Raising a 2-RDM bound without knowing the answer: 7 electrons in 8 orbitals of the radical [BeH][C]=N with its Be–H4 bond stretched to 2.15 Å

The radical CH₂BeN (SMILES [BeH][C]=N), with its Be–H4 bond stretched from 1.28 to 2.15 Å. It lies in the xy plane. Bond lengths in Å: Be–C 1.64; C–N 1.22. We keep 7 electrons in 8 localized ROHF/cc-pVDZ orbitals of the doublet, and freeze the other 12. Filled in the mean field: 1 = σ(Be–C), 2 = sp(C) − sp(N), 3 = σ(Be–H4). Half filled: 4 = p(Be) + p(C) − sp(N). Empty: 5 = pz(Be), 6 = π*(Be–C), 7 = σ*(Be–H4), 8 = σ*(Be–C).

H = Σ h_pq E_pq + ½ Σ (pq|rs)(E_pq E_rs − δ_qr E_ps), where E_pq = a_p†a_q + b_p†b_q, and a and b annihilate up and down electrons. Our bounds are for this finite model, defined by these rounded integrals, with h_pq = h_qp, (pq|rs) = (qp|rs) = (rs|pq) and all others zero. Repulsion integrals under 10 were replaced by their mean field. All energies are in millihartree.
h11 = −2753, h22 = −2379, h33 = −1615, h44 = −2112, h55 = −1653, h66 = −1757, h77 = −1445, h88 = −1714, h12 = −43, h13 = 5, h14 = −1, h17 = 33, h18 = 255, h23 = 3, h24 = 72, h26 = −77, h28 = −16, h37 = −104, h38 = −55, h46 = 216, h48 = 2, h67 = −6, h78 = −121
(11|11) = 640, (11|22) = 306, (11|33) = 198, (11|44) = 437, (11|55) = 325, (11|66) = 376, (11|77) = 231, (11|88) = 501, (22|22) = 615, (22|33) = 122, (22|44) = 357, (22|55) = 181, (22|66) = 255, (22|77) = 134, (22|88) = 260, (33|33) = 440, (33|44) = 176, (33|55) = 267, (33|66) = 242, (33|77) = 433, (33|88) = 219, (44|44) = 386, (44|55) = 262, (44|66) = 327, (44|77) = 200, (44|88) = 368, (55|55) = 367, (55|66) = 307, (55|77) = 303, (55|88) = 326, (66|66) = 348, (66|77) = 274, (66|88) = 352, (77|77) = 458, (77|88) = 252, (88|88) = 435
(14|14) = 64, (15|15) = 16, (16|16) = 19, (18|18) = 102, (24|24) = 67, (26|26) = 24, (35|35) = 21, (36|36) = 17, (37|37) = 128, (46|46) = 80, (48|48) = 25, (56|56) = 14, (57|57) = 31, (58|58) = 36, (67|67) = 25, (68|68) = 34
(11|13) = −17, (11|17) = −22, (11|18) = −117, (11|24) = −67, (11|26) = 43, (11|37) = 49, (11|38) = 26, (11|46) = −66, (22|18) = −55, (22|24) = 96, (22|26) = −29, (22|28) = 16, (22|37) = 19, (22|38) = 12, (22|46) = −109, (33|18) = 18, (33|24) = −16, (33|37) = −71, (33|38) = −28, (33|46) = 42, (33|78) = −15, (44|17) = −10, (44|18) = −64, (44|24) = −23, (44|26) = 22, (44|37) = 38, (44|38) = 18, (44|46) = −66, (55|18) = 25, (55|24) = −27, (55|37) = 63, (55|46) = 38, (66|18) = −23, (66|24) = −34, (66|26) = 19, (66|37) = 55, (77|18) = 24, (77|24) = −19, (77|37) = −51, (77|38) = −22, (77|46) = 50, (77|78) = −16, (88|17) = −11, (88|18) = −69, (88|24) = −51, (88|26) = 30, (88|37) = 52, (88|38) = 18, (88|46) = −28
(12|14) = −20, (12|68) = −11, (13|18) = 11, (14|16) = −14, (14|36) = 12, (14|67) = 11, (14|68) = 39, (15|35) = 11, (15|57) = 12, (15|58) = 22, (16|48) = 19, (18|24) = 18, (18|26) = −22, (18|46) = 65, (24|26) = −36, (26|46) = −15, (35|57) = 24, (35|58) = 16, (36|67) = 20, (36|68) = 13, (37|46) = 14, (47|67) = 10, (48|67) = 10, (57|58) = 19, (67|68) = 15

We want a good lower bound on the energy E of the lowest doublet, and will compare with a trial state only at the end. The variational 2-RDM (two-electron reduced density matrix) lower bound, or bootstrap, is a semidefinite program. Its unknowns are the one- and two-body moments (expectation values), and it minimizes ⟨H⟩ under conditions that the true state meets. The moments that it finds, the minimizer, need not be those of any state. They can be taken real, and averaged over spin rotations and the changes of orbitals' signs that leave H unchanged. For an open shell, averaging over rotations makes the program smaller but the bound weaker. We start with the sum rules ⟨N⟩ = 7, ⟨E_pq N⟩ = 7⟨E_pq⟩ and ⟨S²⟩ = ¾, and with ⟨O†O⟩ ≥ 0 for every O that removes two electrons (the P condition), adds two (Q) or moves one (G). At each step we try further conditions, going on to larger ones, up to a limit, if none gains much. We shortlist them by their results, and from that list keep the cheapest that gains at least three quarters as much as the best.

For orbital 1, say, α1 = a1†a1, β1 = b1†b1, α1′ = 1 − α1, n1 = E11, m1 = 2 − n1, q1 = n1 − 1, S1 is its spin, and s1 and d1 project on single and double occupation. Numbers are computed in floating point unless they are called proved. Proved bounds are rounded outwards. Unproved energies and gains can be off by 1 in their last digit, as we round them so that they add up. Working uses the printed numbers, an expectation value given without working uses the unrounded moments, and a 0 may be a small number rounded.

Step 1. P, Q and G give −9652.733. We show a few of the moments, rounded, in units of 10⁻⁵.
moment | meaning | minimizer
m3 | holes in σ(Be–H4) | 11126
n7 | electrons in σ*(Be–H4) | 10569
n8 | electrons in σ*(Be–C) | 2409
m3n7 | holes in σ(Be–H4) times electrons in σ*(Be–H4) | 20279
m1n8 | holes in σ(Be–C) times electrons in σ*(Be–C) | 3286
m3n6 | holes in σ(Be–H4) times electrons in π*(Be–C) | 3004
S4·S7 | spin correlation of orbital 4 and σ*(Be–H4) | 1392
S3·S4 | spin correlation of σ(Be–H4) and orbital 4 | −656
S1·S8 | spin correlation of σ(Be–C) and σ*(Be–C) | −489
E73² | a pair from σ(Be–H4) to σ*(Be–H4) | −42272
E81² | a pair from σ(Be–C) to σ*(Be–C) | −13687
E81E64 | electrons from σ(Be–C) to σ*(Be–C) and from orbital 4 to π*(Be–C) | −11394

Erdahl's T1 condition is ⟨O†O + OO†⟩ ≥ 0 for any sum O of products of three annihilators. The three-body terms cancel. T2 is like T1, but for products of a creator followed by two annihilators. The negative eigenvalues of the whole T1 matrix, over spin orbitals, add up to −21920 in those units, with most weight on products of the orbitals 347 (12%), 168 (7%), 246 (5%) and 378 (5%). Those of T2 add up to −108502, led by 7†47 (3%), 4†37 (2%), 1†16 (2%) and 6†78 (2%).

To find the numbered tests, we scan thousands of simple inequalities at the minimizer, and pick a few that it breaks, favouring short ones with a large estimated gain.

(1) W = S1·S8 − S1·S6 vanishes unless σ(Be–C) has an unpaired electron. If only orbital 8 has one too, W ≥ −¾, and if only 6 has, W ≥ −¼. If both have, W is 0 in the quartet and ±½√3 in the doublets. So, rounding down, W ≥ −⅞ s1.
⟨⅞ s1 + S1·S8 − S1·S6⟩ = ⅞(490) + (−489) − 293 ≈ −353, which is impossible.

(2) The spin of σ(Be–C) can't pair fully with orbital 4 and σ*(Be–C) at once. They have spin j ≤ 1, and its product with a spin ½ is at least −(j + 1)/2. So S1·(S4 + S8) ≥ −s1.
⟨s1 + S1·S4 + S1·S8⟩ = 490 + (−289) + (−489) = −288, which is impossible.

(3) X = β1′ + α8 − α1′ takes integer values, so X(X − 1) ≥ 0.
⟨½X(X − 1)⟩ = ⟨α1′ − α1′β1′ − α1′α8 + β1′α8⟩ = 1060 − 815 − 984 + 659 = −80, which is impossible.

Braces limit O to some orbitals. Three sets in braces give the orbitals for each of O's three factors. Doublet or quartet limits O to that spin. We can ask that a few orbitals have a positive reduced density matrix, with only the electron numbers and spins that the other orbitals can complete. Its higher moments are new unknowns, shared with any other condition on those orbitals. Three-positivity is ⟨O†O⟩ ≥ 0 for every O with terms of degree one and three, with the three-body moments as new unknowns. The stability condition is ⟨[O†, [H, O]]⟩ ≥ 0 for every combination O of the E_pq, which keeps N and S and so can't lower the energy.
A condition's cost is its number of Lagrange multipliers: one for an equation or inequality, and r(r + 1)/2 for each spin block with r rows, which makes 6304 for P, Q and G. Its least eigenvalue is that of its matrix at the current minimizer, in the moments' units, with a row for each distinct product of operators. Its gain is the rise in the bound when we add it and solve again. A density matrix has a row for each allowed state. Higher moments are chosen to make the least eigenvalue as large as possible, even where kept conditions share them.
To search for good orbitals for a type of condition, we estimate the gains of many choices, solve with up to three of the most promising, and list the best. Other candidates may just take the orbitals of a numbered test. In all we solve with 15 conditions, and list 11.
condition | cost | least eigenvalue | gain
(3) alone | 1 | – | 0.130
(1) alone | 1 | – | 0.287
(3) for every choice of orbitals | 56 | – | 0.134
density matrix of {1,4,8} | 105 | −18 | 0.308
(2) for every choice of orbitals | 168 | – | 0.109
quartet T1 on {1,2,3,4,6,7,8} | 630 | −274 | 0.650
doublet T1 on {1,2}{1,4,6,7,8}{1,4,6,7,8} | 1035 | −315 | 1.172
three-positivity on {1,6,8} | 1094 | −181 | 0.440
T2 on {1,3,4,6}†{1,4}{1,7,8} | 1200 | −332 | 0.937
doublet T2 on {3,4,6}†{1,4,6}{1,7,8} | 1326 | −495 | 0.598
stability condition | 2080 | – | 0.000
Nothing comes from the stability condition, since P, Q and G are the same in any orbitals, so that no rotation of the minimizer can lower its energy. We keep doublet T1 on {1,2}{1,4,6,7,8}{1,4,6,7,8}, and the bound rises to −9651.561.

Step 2. The unit is now 10⁻⁴. From here on we mostly pick moments that have changed a lot, or that a test below depends on.
moment | meaning | last minimizer | minimizer
S1·S4 | spin correlation of σ(Be–C) and orbital 4 | −29 | −22
S1·S6 | spin correlation of σ(Be–C) and π*(Be–C) | 29 | 13
S4·S7 | spin correlation of orbital 4 and σ*(Be–H4) | 139 | 150
S4·S8 | spin correlation of orbital 4 and σ*(Be–C) | 36 | 14
E51E53 | electrons from σ(Be–C) to pz(Be) and from σ(Be–H4) to pz(Be) | −615 | −653

The negative eigenvalues of T1 add up to −1575, led by 347 (17%), 378 (6%), 136 (6%) and 246 (5%). Those of T2 add up to −9173, led by 7†47 (4%), 4†37 (3%), 7†36 (2%) and 6†18 (2%).

(4) While orbital 4 holds one electron, the other orbitals have spin 0 or 1, to make ½ in all. Then S4·S = ½(S² + S4² − (S − S4)²) is ¾ or −¼. So S4·S ≤ ¾ s4.
⟨S4·S⟩ = ⟨¾ s4 + S1·S4 + S2·S4 + S3·S4 + S4·S5 + S4·S6 + S4·S7 + S4·S8⟩ = ¾(9767) + (−22) + (−4) + (−66) + 2 + (−21) + 150 + 14 ≈ 7378
⟨¾ s4 − S4·S⟩ = ¾(9767) − 7378 ≈ −53, which is impossible.

(5) The spin of orbital 4 can couple to σ*(Be–H4) only while that holds one electron, and S4·S7 is −¾ in a singlet and ¼ in a triplet. So S4·S7 ≤ ¼ s7.
⟨¼ s7 − S4·S7⟩ = ¼(82) − 150 = −129.5, which is impossible.

We solve with 14 conditions, and list 10.
condition | cost | least eigenvalue | gain
(5) alone | 1 | – | 0.036
(4) for every choice of orbitals | 8 | – | 0.116
density matrix of {4,7} | 15 | −65 | 0.036
quartet T2 on {1,3,6}†{1,6,7,8}{3,6,7,8} | 465 | −23 | 0.385
doublet T1 on {4,6}{1,3,7}{1,3,7,8} | 465 | −151 | 0.528
three-positivity on {1,3,7} | 1094 | −15 | 0.116
T2 on {1,3,4,6}†{1,4}{1,7,8} | 1200 | −27 | 0.578
T2 on {1,3,6}†{1,8}{1,4,6,7} | 1266 | −32 | 0.845
quartet T1 | 1596 | −20 | 0.445
stability condition | 2080 | – | 0.000
We keep T2 on {1,3,6}†{1,8}{1,4,6,7}, and the bound rises to −9650.716.

Step 3.
moment | meaning | last minimizer | minimizer
m2m3 | holes in orbital 2 times holes in σ(Be–H4) | 58 | 81
n6n8 | electrons in π*(Be–C) times electrons in σ*(Be–C) | 218 | 135
S3·S4 | spin correlation of σ(Be–H4) and orbital 4 | −66 | −94
S7·S8 | spin correlation of σ*(Be–H4) and σ*(Be–C) | −26 | −35
E87 | an electron from σ*(Be–H4) to σ*(Be–C) | 228 | 233

The negative eigenvalues of T2 add up to −7731, led by 7†47 (5%), 4†37 (4%), 3†34 (3%) and 7†36 (2%).

(6) X = α2′ + β7 + β8 − β3′ takes integer values, so X(X − 1) ≥ 0.
⟨½X(X − 1)⟩ = ⟨β3′ − α2′β3′ + α2′β7 + α2′β8 − β3′β7 − β3′β8 + β7β8⟩ = 564 − 19 + 10 + 4 − 514 − 68 + 11 = −12, which is impossible.

(7) This tests the amplitude for moving two electrons from orbital 4 and σ*(Be–H4) to π*(Be–C) and σ*(Be–C) with the T1 operators u = a1a6a8 and v = a1a4a7, writing (u,v) for ⟨u†v + vu†⟩.
(u,u) = ⟨α1α6α8 + α1′α6′α8′⟩ = ⟨α1′ − α1′α6 − α1′α8 + α6α8⟩ = 109 − 48 − 87 + 24 = −2, which is already impossible
(v,v) = ⟨α1α4α7 + α1′α4′α7′⟩ = ⟨α1′ − α1′α4 − α1′α7 + α4α7⟩ = 109 − 53 − 23 + 274 = 307
(u,v) = ⟨a6†a8†a7a4⟩ = 48
For O = 7u − v, (O,O) = 49(−2) + 307 − 14(48) = −463, which is impossible.

Occupation probabilities are only the diagonal of a density matrix: each pattern of up and down electrons on the orbitals gets a nonnegative probability.
We solve with 13 conditions, and list 9.
condition | cost | least eigenvalue | gain
(6) alone | 1 | – | 0.032
(7) alone | 1 | – | 0.086
(7) with any coefficients | 3 | −9.6 | 0.088
occupation probabilities of {2,4,6} | 36 | 0.15 | 0.000
density matrix of {2,3,7,8} | 944 | −0.34 | 0.261
three-positivity on {2,4,6} | 1094 | −18 | 0.211
T2 on {1,3,4,6}†{1,4}{1,7,8} | 1200 | −13 | 0.017
quartet T2 on {1,3,4,6,7,8}†{1,6,7,8}{3,6,7,8} | 1830 | −27 | 0.556
T2 on {1,3,6,8}†{3,4,7}{3,4,6,7} | 2130 | −44 | 0.308
The last addition has cut the gain of T2 on {1,3,4,6}†{1,4}{1,7,8} from 0.578 to 0.017. We keep quartet T2 on {1,3,4,6,7,8}†{1,6,7,8}{3,6,7,8}, and the bound rises to −9650.160.

Step 4.
moment | meaning | last minimizer | minimizer
q4 | excess electrons in orbital 4 | −130 | −97
S2·S5 | spin correlation of orbital 2 and pz(Be) | −1 | −3
S3·S4 | spin correlation of σ(Be–H4) and orbital 4 | −94 | −130
S4·S5 | spin correlation of orbital 4 and pz(Be) | −1 | −3
E64 | an electron from orbital 4 to π*(Be–C) | 376 | 357

The negative eigenvalues of T1 add up to −1236, led by 347 (25%), 246 (5%), 136 (4%) and 138 (4%). Those of T2 add up to −6240, led by 7†47 (6%), 4†37 (5%), 3†34 (4%) and 6†37 (2%).

(8) This tests a diagonal element of T1 on orbitals 2, 4 and 5, with u = a2a4a5.
(u,u) = ⟨α2α4α5 + α2′α4′α5′⟩ = ⟨α2′ − α2′α4 − α2′α5 + α4α5⟩ = 37 − 32 − 15 + 3 = −7, which is impossible.

T2′ extends T2 by letting each of its two squares add its own single annihilators, on any of the same orbitals, to O.
We solve with 17 conditions, and list 11.
condition | cost | least eigenvalue | gain
(8) alone | 1 | – | 0.013
occupation probabilities of {5,7,8} | 36 | −0.11 | 0.005
T1 on {2,4,5} | 37 | −6.4 | 0.013
quartet T2 on {1,2,4,6,7,8}†{1,6,8}{2,6,8} | 666 | −5.4 | 0.049
quartet T1 | 1596 | −16 | 0.206
stability condition | 2080 | – | 0.000
T2 on {1,3,6,8}†{3,4,7}{3,4,6,7} | 2130 | −52 | 0.177
doublet T2 on {1,3,4,6,7,8}†{3,7}{3,4,6} | 2211 | −188 | 0.288
T2′ on {1,3,7,8} | 2928 | −24 | 0.416
T2′ on {1,3,4,6,7}†{1,3,4}{4,7,8} | 5573 | −193 | 0.552
T1 on {1,2,3,4,6,7,8} | 6958 | −164 | 1.601
We keep T1 on {1,2,3,4,6,7,8}, and the bound rises to −9648.559.

Step 5.
moment | meaning | last minimizer | minimizer
d5 | pz(Be) doubly occupied | 47 | 50
S3·S4 | spin correlation of σ(Be–H4) and orbital 4 | −130 | −1
S4·S7 | spin correlation of orbital 4 and σ*(Be–H4) | 156 | −7
E51² | a pair from σ(Be–C) to pz(Be) | −394 | −480
E57E85 | electrons from σ*(Be–H4) to pz(Be) and from pz(Be) to σ*(Be–C) | −22 | −31

The negative eigenvalues of T1 add up to −136, led by 138 (17%), 335 (15%), 337 (10%) and 158 (8%). Those of T2 add up to −2593, led by 7†35 (3%), 5†18 (3%), 8†15 (2%) and 6†37 (2%).

(9) This tests the amplitude for moving an electron from σ*(Be–H4) to σ*(Be–C) with the T2 operators u = b5†a5b7, v = b5†a5b8, w = α5a8 and x = β5a8.
(u,u) = ⟨α5β5′β7 + α5′β5β7′⟩ = ⟨β5 − α5β5 + α5β7 − β5β7⟩ = 55 − 50 + 19 − 24 = 0
(v,v) = ⟨α5β5′β8 + α5′β5β8′⟩ = ⟨β5 − α5β5 + α5β8 − β5β8⟩ = 55 − 50 + 19 − 25 = −1, which is already impossible
(w,w) = ⟨α5α8 + α5α8′⟩ = ⟨α5⟩ = 55
(x,x) = ⟨β5α8 + β5α8′⟩ = ⟨β5⟩ = 55
(u,v) = ⟨b8†b7α5 − b8†b7β5⟩ = −3 − 6 = −9
(u,w) = ⟨a8†b5†b7a5⟩ = −9
(u,x) = ⟨−a8†b5†b7a5⟩ = 9
(v,w) = ⟨a5†b8†b5a8⟩ = −5
(v,x) = ⟨−a5†b8†b5a8⟩ = 5
(w,x) = ⟨α5β5⟩ = 50
For O = u + v + w − x, (O,O) = 0 + (−1) + 55 + 55 + 2(−9) + 2(−9) − 2(9) + 2(−5) − 2(5) − 2(50) = −65, which is impossible.

(10) The spin of σ*(Be–C) can couple to pz(Be) only while that holds one electron. So S5·S8 ≤ ¼ s5.
⟨¼ s5 − S5·S8⟩ = ¼(9) − 8 = −5.75, which is impossible.

We solve with 13 conditions, and list 12. From a long list like this one we also drop some at random, but never the best of all.
condition | cost | least eigenvalue | gain
(10) alone | 1 | – | 0.012
(10) for every choice of orbitals | 56 | – | 0.027
(9) for every choice of orbitals | 336 | – | 0.097
quartet T2 on {1,3,5,7,8} | 1275 | −20 | 0.208
quartet T1 | 1596 | 0 | 0.000
density matrices of {1,5,7,8} and {3,5,7,8} | 1888 | −0.62 | 0.411
T2 on {1,3,5,7,8}†{1,5,7,8}{1,3,5,7,8} | 8535 | −44 | 0.540
all of T1 | 15792 | −19 | 0.392
quartet T2 | 25200 | −22 | 0.770
T2′ on {1,3,4,6,7,8} | 30201 | −67 | 2.099
T2′ on {1,3,4,5,6,7}†{1,3,6,7,8}{3,4,5,6,7,8} | 46041 | −61 | 2.069
T2 on {1,3,4,5,6,7,8}†{1,3,5,6,8}{1,3,4,5,7,8} | 57456 | −55 | 1.596
We keep T2′ on {1,3,4,6,7,8}, and the bound rises to −9646.460.

Step 6. The unit is now 10⁻⁵.
moment | meaning | last minimizer | minimizer
n5 | electrons in pz(Be) | 1097 | 568
m1m3 | holes in σ(Be–C) times holes in σ(Be–H4) | 2142 | 764
m3q4 | holes in σ(Be–H4) times excess electrons in orbital 4 | −1221 | −180
S5·S8 | spin correlation of pz(Be) and σ*(Be–C) | 78 | 60
E81E62 | electrons from σ(Be–C) to σ*(Be–C) and from orbital 2 to π*(Be–C) | 5719 | 6362

The negative eigenvalues of T1 add up to −683, led by 137 (15%), 138 (14%), 245 (12%) and 335 (12%). Those of T2 add up to −8426, led by 5†18 (3%), 1†25 (3%), 2†12 (3%) and 2†28 (3%).

(11) This tests the amplitude for moving an electron from σ*(Be–H4) to σ*(Be–C) with the T2 operators u = b5†a5b8, v = α5a7 and w = β5a7.
(u,u) = ⟨α5β5′β8 + α5′β5β8′⟩ = ⟨β5 − α5β5 + α5β8 − β5β8⟩ = 284 − 259 + 64 − 104 = −15, which is already impossible
(v,v) = ⟨α5α7 + α5α7′⟩ = ⟨α5⟩ = 284
(w,w) = ⟨β5α7 + β5α7′⟩ = ⟨β5⟩ = 284
(u,v) = ⟨a5†b8†b5a7⟩ = −46
(u,w) = ⟨−a5†b8†b5a7⟩ = 46
(v,w) = ⟨α5β5⟩ = 259
For O = 2u + v − w, (O,O) = 4(−15) + 284 + 284 + 4(−46) − 4(46) − 2(259) = −378, which is impossible.

We solve with 10 conditions, and list 8.
condition | cost | least eigenvalue | gain
(11) alone | 1 | – | 0.025
T2 on {5}†{5}{7,8} | 13 | −127 | 0.037
occupation probabilities of {5,6,8} | 36 | −0.94 | 0.003
stability condition | 2080 | – | 0.000
three-positivity on {3,5,7,8} | 5732 | −87 | 0.079
doublet T1 | 14196 | −105 | 0.268
quartet T2 on {1,2,3,4,5,6,7,8}†{1,3,5,6,7,8}{2,3,5,6,7,8} | 14196 | −70 | 0.145
T2′ on {1,3,4,5,6,7}†{1,3,6,7,8}{3,4,5,6,7,8} | 46041 | −184 | 0.290
We keep doublet T1, and the bound rises to −9646.192.

We stop here, as the conditions' gains have become small next to their total so far.

How much is still missing? The bound has risen by 6.541, while the sum of T2's negative eigenvalues, in units of 10⁻⁴, has gone from −10850 to −439. But that sum can't see what T2 itself misses, so a small one doesn't mean a small gap. To know, we need an upper bound.
A configuration lists the number of electrons in each orbital. The upper bound comes from a trial state, here the lowest doublet eigenvector, at −9644.422. Its main configurations, with their weights rounded down, are 22210000 93.5%, 22010020 4.6%, 12200101 0.49%, 02210002 0.32%, 22010011 0.20%, 20220100 0.09%. So the gap was 8.311 and is now 1.770, with 79% of it closed.

These six additions cost 55486. Leaving out each addition in turn would lose 0.000, 0.000, 0.000, 0.019, 1.975 and 0.268. So quartet T2 on {1,3,4,6,7,8}†{1,6,7,8}{3,6,7,8}, for one, could now be dropped. For comparison, P, Q and G would leave 4.322 with all of T1 at a cost of 15792, or 0.347 with all of T2′ at a cost of 164856.

For the member of the multiplet with Sz = S, which S₊ annihilates, instead of the average over rotations, P, Q and G alone would cost 18200 and leave an energy gap of 4.494.

For the conditions that we kept, the Lagrange multipliers write H as a constant plus terms with nonnegative expectation values (a sum-of-squares certificate, too long to print). Rounding them and the trial state, checking in exact arithmetic and rounding the result outwards proves −9646.192 ≤ E ≤ −9644.421.
Evaluating the certificate in the trial state shows where the remaining gap is, rounded so as to add up: 0.069 in P, 0.089 in Q, 0.393 in G, 0.057 in T1 on {1,2,3,4,6,7,8}, 0.748 in T2′ on {1,3,4,6,7,8} and 0.414 in doublet T1. The other conditions have under 0.001 each.